Freezing one spin at a time: a lower bound for a 12-site piece of the triangular lattice in the Hubbard model

The sites, with one orbital each, lie on a triangular grid:

 1   2       3   4
   5   6   7   8
     9  10
  11  12

The 20 nearest-neighbour bonds are 1–2, 3–4, 5–6–7–8, 9–10, 11–12, 1–5, 2–5, 2–6, 3–7, 3–8, 4–8, 5–9, 6–9, 6–10, 7–10, 9–11, 9–12 and 10–12. The Hamiltonian is H = −Σ tᵢⱼhᵢⱼ + U Σ nᵢ↑nᵢ↓, where hᵢⱼ = Σσ (c†ᵢσ cⱼσ + h.c.) hops along a bond. The hopping tᵢⱼ is 0.5 on 6–9, and 1 on the other bonds, with U = 1.

We bound E₀, the lowest energy of this finite lattice model with 10 electrons, from below using only 12×12 matrices.

Bounds are rounded outwards (lower ones down, upper ones up), unless marked “about”. Gaps and percentages come from the printed numbers.

The one-electron levels are −3.581, −2.538, −2.071, −1, 0.279, 0.434, 0.612, 1, 1.206, 1.557, 2 and 2.103, so 10 free electrons close a shell below a gap of 0.155. Minimizing the one-body part and the interaction separately gives about −17.82. From above, the best determinant found, which breaks spin symmetry with |n↑ − n↓| up to 0.34, gives −15.705 and a Lanczos vector of spin 0 over 627,264 determinants gives E₀ ≤ −15.876, a correlation energy of 0.171.

Every multiplet has a state with five electrons of each spin. Write H = H↑ + H↓, where H↑ has the up spins' one-body terms and half of the interaction. The down electrons don't move in H↑ (a Falicov–Kimball model), so its minimum is found by freezing them on five sites, raising those by 0.5, and filling the lowest five levels. H↓ has the same minimum. There are 792 patterns, in 582 symmetry classes, and all were bounded in interval arithmetic in 0.03 s. These are the lowest eight and the highest two. A bond is cut if just one of its ends holds a frozen electron.

frozen on | equivalent patterns | bonds cut | moving electrons there | energy ≥
{2, 3, 8, 10, 11} | 1 | 13 | 1.40 | −8.1385
{2, 3, 8, 9, 11} | 1 | 12 | 1.45 | −8.1152
{2, 3, 4, 8, 11} | 1 | 7 | 1.48 | −8.1133
{2, 3, 5, 8, 11} | 1 | 11 | 1.47 | −8.1117
{2, 3, 8, 11, 12} | 1 | 10 | 1.47 | −8.1102
{2, 3, 8, 10, 12} | 1 | 12 | 1.45 | −8.1101
{2, 3, 9, 10, 11} | 2 | 13 | 1.43 | −8.1040
{2, 3, 5, 10, 11} | 2 | 14 | 1.44 | −8.1025
{1, 7, 9, 11, 12} | 1 | 10 | 1.94 | −7.8480
{1, 4, 5, 9, 10} | 1 | 11 | 1.94 | −7.8381

With {2, 3, 8, 10, 11} frozen, the filled levels are −3.435, −2.274, −1.886, −0.844 and 0.302, and the next is 0.682. Before rounding, the filled levels add up to the table's first energy, so E₀ ≥ 2×(−8.1385) = −16.2770. That closes 79% of the distance from −17.82 to the upper bound and leaves 235% of the correlation energy.

Nothing yet makes the frozen and the moving electrons share one density, as the two spins do at Sᶻ = 0 in any multiplet. Adding Σ wᵢ(nᵢ↑ − nᵢ↓) to H↑ and subtracting it from H↓ leaves H unchanged, and keeps the halves mirror images. A moving electron now pays wᵢ and a frozen one −wᵢ. The table gives mean densities per spin and site for the pattern above, each rounded on its own, and tuned values of w, with w₁ = 0.

equivalent sites | frozen | moving | trial state | w
1 | 0 | 0.69 | 0.50 | 0
2 | 1 | 0.26 | 0.38 | −0.06
3, 8 | 1 | 0.29 | 0.33 | −0.07
4 | 0 | 0.53 | 0.46 | −0.03
5 | 0 | 0.44 | 0.44 | −0.03
6 | 0 | 0.50 | 0.42 | −0.03
7 | 0 | 0.54 | 0.48 | 0.01
9 | 0 | 0.44 | 0.45 | −0.03
10 | 1 | 0.31 | 0.40 | −0.01
11 | 1 | 0.25 | 0.40 | −0.05
12 | 0 | 0.46 | 0.40 | −0.05

lowest patterns now | bonds cut | filled levels' sum ≥ | Σw over the pattern | energy ≥
{2, 4, 5, 7, 9} | 14 | −8.1825 | −0.14 | −8.0425
{2, 4, 7, 10, 11} | 13 | −8.1817 | −0.14 | −8.0417
{2, 3, 4, 7, 11} | 10 | −8.2411 | −0.2 | −8.0411
{1, 5, 6, 9, 12} | 9 | −8.1799 | −0.14 | −8.0399
{2, 3, 4, 7, 9} | 13 | −8.2180 | −0.18 | −8.0380
{1, 4, 7, 10, 11} | 12 | −8.1175 | −0.08 | −8.0375

So E₀ ≥ 2×(−8.0425) = −16.0850, and the gap shrinks by 48%, to 122% of the correlation energy. For other U and electron numbers N the same steps give:

U | N | a lowest pattern at w = 0 | bonds cut | E₀ ≥ | with tuned w | E₀ ≤ (determinant)
−4 | 10 | {4, 5, 7, 10, 11} | 14 | −30.492 | −30.059 | −27.828
0.5 | 10 | {2, 3, 8, 10, 11} | 13 | −17.011 | −16.879 | −16.752
2 | 10 | {2, 3, 8, 10, 11} | 13 | −15.007 | −14.748 | −13.747
4 | 10 | {2, 3, 8, 10, 11} | 13 | −13.077 | −12.812 | −10.435
8 | 10 | {1, 2, 3, 6, 12} | 12 | −10.778 | −10.563 | −7.207
16 | 10 | {2, 3, 4, 11, 12} | 9 | −9.093 | −8.691 | −5.319
1 | 4 | {1, 11} | 4 | −12.146 | −11.897 | −11.839
1 | 6 | {1, 4, 11} | 6 | −15.894 | −15.696 | −15.608
1 | 8 | {1, 2, 4, 11} | 7 | −17.265 | −17.190 | −17.039
1 | 12 | {2, 3, 5, 8, 9, 12} | 13 | −14.839 | −14.235 | −13.831
1 | 14 | {3, 6, 7, 8, 9, 10, 12} | 7 | −12.377 | −11.868 | −11.473
1 | 16 | {1, 2, 5, 6, 7, 9, 10, 12} | 4 | −9.041 | −8.622 | −8.311